12 repelling beads joined by 18 springs

Classical beads a to l move in three dimensions. Each of the springs ab, ac, ai, al, bc, cd, cl, de, df, dk, ef, fg, fk, gh, gi, gj, hi, ij has the energy r²/2, and each of the 66 pairs of beads adds 1/r, r being their distance. Springs can cross. Enclose the lowest energy E₀.

Bounds are rounded outwards (lower ones down, upper ones up), the best c down, and energies in other dimensions up. Unless stated otherwise, gaps come from the printed bounds.

For any w > 0, 1/r ≥ m(w) − wr²/2 with m = (3/2)w^(1/3), and equality at w = 1/r³. Giving each pair a weight w leaves Σ m(w) plus a quadratic form in the positions, with the matrix Ω = L − L(w), where L is the springs' graph Laplacian and L(w) that of the weights. So Ω ⪰ 0 proves E₀ ≥ Σ m(w).

Equal weights. The degrees are 4, 2, 4, 4, 2, 4, 4, 2, 4, 2, 2, 2, and det(λ − L) = λ(λ − 2)³(λ − 4)³(λ − 6)(λ² − 6λ + 3)². Its lowest nonzero root, 0.5505, must cover the eigenvalue 12w of L(w), so w = 0.04587 (rounded down) and E₀ ≥ 35.43.

Paths. There are 18, 21, 27 pairs at graph distances D = 1, 2, 3. Try w = c/D³. By Cauchy–Schwarz a pair's r² is at most D times the sum of r² along a shortest path, so it loads each spring there by c/D², shared equally among such paths. The loads, divided by c, are
ai cd fg: 1 + 6/4 + (19/2)/9 = 3.5556
ac df gi: 1 + 2/4 + (11/2)/9 = 2.1111
ab al bc cl de dk ef fk gh gj hi ij: 1 + (3/2)/4 + 3/9 = 1.7083
Loads up to 1 keep Ω ⪰ 0, so c ≈ 0.281. The unrounded c gives m ≈ 0.9828, 0.4914, 0.3276 and E₀ ≥ 36.85. Testing Ω directly allows c = 0.4232, for 42.23.

Free weights. E is convex in the Gram matrix of the beads, so its minimum in 11 dimensions is easy to find, and its unrounded distances give the best w, here rounded down.
pairs | D | r | w | m | r in 3D
ab al bc cl de dk ef fk gh gj hi ij | 1 | 1.192 | 0.59 | 1.2581 | 1.19
ac df gi | 1 | 1.162 | 0.637 | 1.2906 | 1.16
ai cd fg | 1 | 1.781 | 0.176 | 0.8406 | 1.78
ad ag cf ci dg fi | 2 | 2.568 | 0.059 | 0.5839 | 2.57
ah aj bd bi ce ck dl eg fh fj gk il | 2 | 2.806 | 0.0452 | 0.5343 | 2.81
bl ek hj | 2 | 1.489 | 0.302 | 1.0064 | 1.48
ae ak bf bg ch cj dh dj ei fl gl ik | 3 | 3.476 | 0.0238 | 0.4315 | 3.48
af cg di | 3 | 2.943 | 0.0392 | 0.5095 | 2.94
be bh bj bk eh ej el hk hl jk jl kl | 3 | 3.772 | 0.0186 | 0.3974 | 3.63–3.92
Ω has the diagonal 1.712, 0.306, 1.712, 1.712, 0.306, 1.712, 1.712, 0.306, 1.712, 0.306, 0.306, 0.306, and exact elimination finds only the positive pivots 1.71, 0.207, 0.444, 0.684, 0.181, 0.206, 0.111, 0.02, 0.01, 0.001, 0.001. So E₀ ≥ 45.900. Weights of 14 digits (0.01 s) give 45.9243, and with the best of 150 descents in 3D,
45.9243 ≤ E₀ ≤ 45.9316.

Relative to the upper bound, the gap is 23% with equal weights, 20% with paths, 8.1% with the best c and 0.016% with free weights. The relaxed optimum spans 5 dimensions (numerically), with Σx² = 19.7, 19.7, 1.11, 1.11, 1.11 along its principal axes. The trial has Σx² = 19.8, 19.8, 3.30. Of the gap, from unrounded values, 0.1% is the quadratic form Ω, and the tangents lose 99.9%, led by the row of be (99.0%). The best energies found in 1D (57.9291) and in 2D (47.0825) obey the same bound.